A moment bootstrap for the t–J model on the square bilayer at n = 3/8

Spin-½ electrons move on an infinite two-dimensional lattice with sites A and B in each cell, and the operators c are projected so that no site is doubly occupied. Each cell's bonds, with the far end's cell offset in brackets, are of two types:
  α: A–A(1,0), B–B(1,0), A–A(0,1), B–B(0,1)
  β (between the layers): A–B
Each site has five bonds.

  H = Σ_bonds [−t T_ij + J(S_i·S_j − (1/4) n_i n_j)],

with T_ij = Σ_σ (c†_iσ c_jσ + h.c.), n_i = n_i↑ + n_i↓ and S_i the spin at i. Here t = 1 and J = 0.5. There are n = 3/8 electrons per site, or 3/4 per cell, and e is the ground-state energy per site. Which families of operators raise the lower bound on e most?

Bounds on e are rounded outwards (lower ones down, upper ones up), and a tiny safety margin can shift even round values. Gaps and percentages come from the rounded bounds.

For any operators O_a, the matrix ⟨O_a† O_b⟩ is positive semidefinite. The expectation values (moments) of a ground state averaged over the symmetries of H obey this. So the least energy of all symmetric moments that do, and that have the given density, is a lower bound, which a sum of squares certifies. Sites are named by position, so B10 is site B of cell (1,0). The equation of motion
  [c↑(A11), H] = −[c↑(A01) + c↑(A10) + c↑(B11) + c↑(A12) + c↑(A21)] − 0.125 [n(A01) + n(A10) + n(B11) + n(A12) + n(A21)] c↑(A11) + 0.25([S(A01) + S(A10) + S(B11) + S(A12) + S(A21)]·σ c(A11))↑ + 0.5 n(A11) [c↑(A01) + c↑(A10) + c↑(B11) + c↑(A12) + c↑(A21)] − (S(A11)·σ [c(A01) + c(A10) + c(B11) + c(A12) + c(A21)])↑
suggests which O to try, with σ the Pauli matrices.

Positive density matrices on single bonds, kept throughout, give e ≥ −1.8751. At that optimum the amplitudes g = ⟨c†_i↑ c_j↑⟩ around a site have Σg² = 5 × 0.1875² ≈ 0.176, above Pauli's limit ⟨n↑⟩(1 − ⟨n↑⟩) = 0.1875 × 0.8125 ≈ 0.152. Operators are taken from windows: those of radius 0 to 4, counted in bonds, around the sites A00 B00 hold 2, 10, 26, 50 and 82 sites. Taking as O every c_i and c†_i in the largest window gives −1.3299. That optimum has Σg² = 4 × 0.1186² + 0.0995² ≈ 0.066. The site is empty, spin up or spin down with probabilities 0.625, 0.1875 and 0.1875, and Cauchy–Schwarz limits Σg² to 0.625 × 0.1875 ≈ 0.117. With windows of radius 0, 1, 2, 3 and 4 this bound is −1.8751, −1.5294, −1.3834, −1.3437 and −1.3299.

Upper bounds come from trial states. Uncorrelated sites, filled at random, have energy −45/1024. A Fermi sea with one fixed spin direction on each site (a net spin of 0.19 per site) gives e ≤ −0.8652. Separate strips holding 4/5 of the bonds, in matrix-product states of bond dimension 120, give e ≤ −0.8968. A gap is the distance from a lower bound to −0.8968, relative to the energy −45/1024 + 0.8968 ≈ 0.8529 gained over the uncorrelated sites.

Each round now tries every remaining family and keeps the best. One-site operators fill the window of radius 2, and the others that of radius 1, which has 13 bonds. Here a pair i, j is a bond; a triple i, j, k is any three connected sites; l is two bonds from i; ñ_i = n_i − 2/3. Adjoints and all spin components are included. The 4-site ρ is the density matrix of the sites A00 B00 A01 B01. Trials above a size limit were skipped. Each entry is the rise of the rounded lower bound, in percent of the distance 0.4331 from −1.3299 to the upper bound, and 0 stands for anything under 0.05.
family | new moments at first | round 1 | round 2 | round 3 | round 4
{n_i, S_i, c†_i c_j} | 98 | 4.4 | 1.3 | 0 | 0
c_i c_j | 22 | 0 | 0 | 0 | 0
ñ_i c_j | 106 | 8.9 | 2.5 | kept | kept
S_i c_j | 130 | 45.6 | kept | kept | kept
S_i S_j | 27 | 0 | 0 | 0 | 0
c†_i c_j c_k | 1193 | 15.4 | not tried | not tried | not tried
ñ_i ñ_j c_k | 578 | 0.6 | 0.6 | 0.5 | kept
ñ_i c_l | 199 | 0 | 0 | 0.3 | 0.3
4-site ρ | 37 | 10.9 | 0.3 | 0 | 0.1
Most of what 4-site ρ offered in round 1 is also supplied by S_i c_j. Most of what ñ_i c_j offered in round 1 is also supplied by S_i c_j.

In the ladder each row adds to those above it. The last columns are some uncertified means at one optimum. Sums and limits use their unrounded values.
added | moments | largest matrix | seconds for this solve alone | lower bound | gap | T_ij on α | S_i·S_j on α | n_i n_j on α | T_ij on β | S_i·S_j on β | Σg² | its Cauchy–Schwarz limit
bonds only | 7 | 2 | <0.1 | −1.8751 | 115% | 0.750 | 0.000 | 0.000 | 0.750 | 0.000 | 0.176 | 0.117
c_i | 54 | 82 | 0.2 | −1.3299 | 51% | 0.475 | −0.103 | 0.138 | 0.398 | −0.132 | 0.066 | 0.117
S_i c_j | 184 | 108 | 0.7 | −1.1322 | 28% | 0.420 | −0.048 | 0.141 | 0.382 | −0.027 | 0.053 | 0.117
ñ_i c_j | 322 | 134 | 1 | −1.1215 | 26% | 0.420 | −0.046 | 0.100 | 0.392 | −0.030 | 0.054 | 0.117
ñ_i ñ_j c_k | 953 | 218 | 8 | −1.1195 | 26% | 0.422 | −0.041 | 0.099 | 0.391 | −0.028 | 0.054 | 0.117
ñ_i c_l | 1166 | 258 | 17 | −1.1180 | 26% | 0.424 | −0.038 | 0.099 | 0.388 | −0.029 | 0.054 | 0.117

From the bound −1.1180 after round 4, leaving out c_i costs 0.2106; S_i c_j costs 0.1367; ñ_i c_j costs 0.0075; ñ_i ñ_j c_k costs 0.0024; ñ_i c_l costs 0.0015.

The gap 0.2212 of the best bound splits among the terms of H by the difference of their uncertified means:
term | coefficient per site | mean in the bound | in the best trial state | part of the gap
T_ij on α bonds | −2 | 0.424 | 0.317 | 0.214
S_i·S_j on α bonds | 1 | −0.038 | −0.022 | 0.016
n_i n_j on α bonds | −0.25 | 0.099 | 0.113 | −0.004
Three smaller terms, not listed, make up −0.005.

Result: −1.1180 ≤ e ≤ −0.8968, a gap of 26%. The best mean-field energy found, −0.8652, is too high by 0.0316 to 0.2528.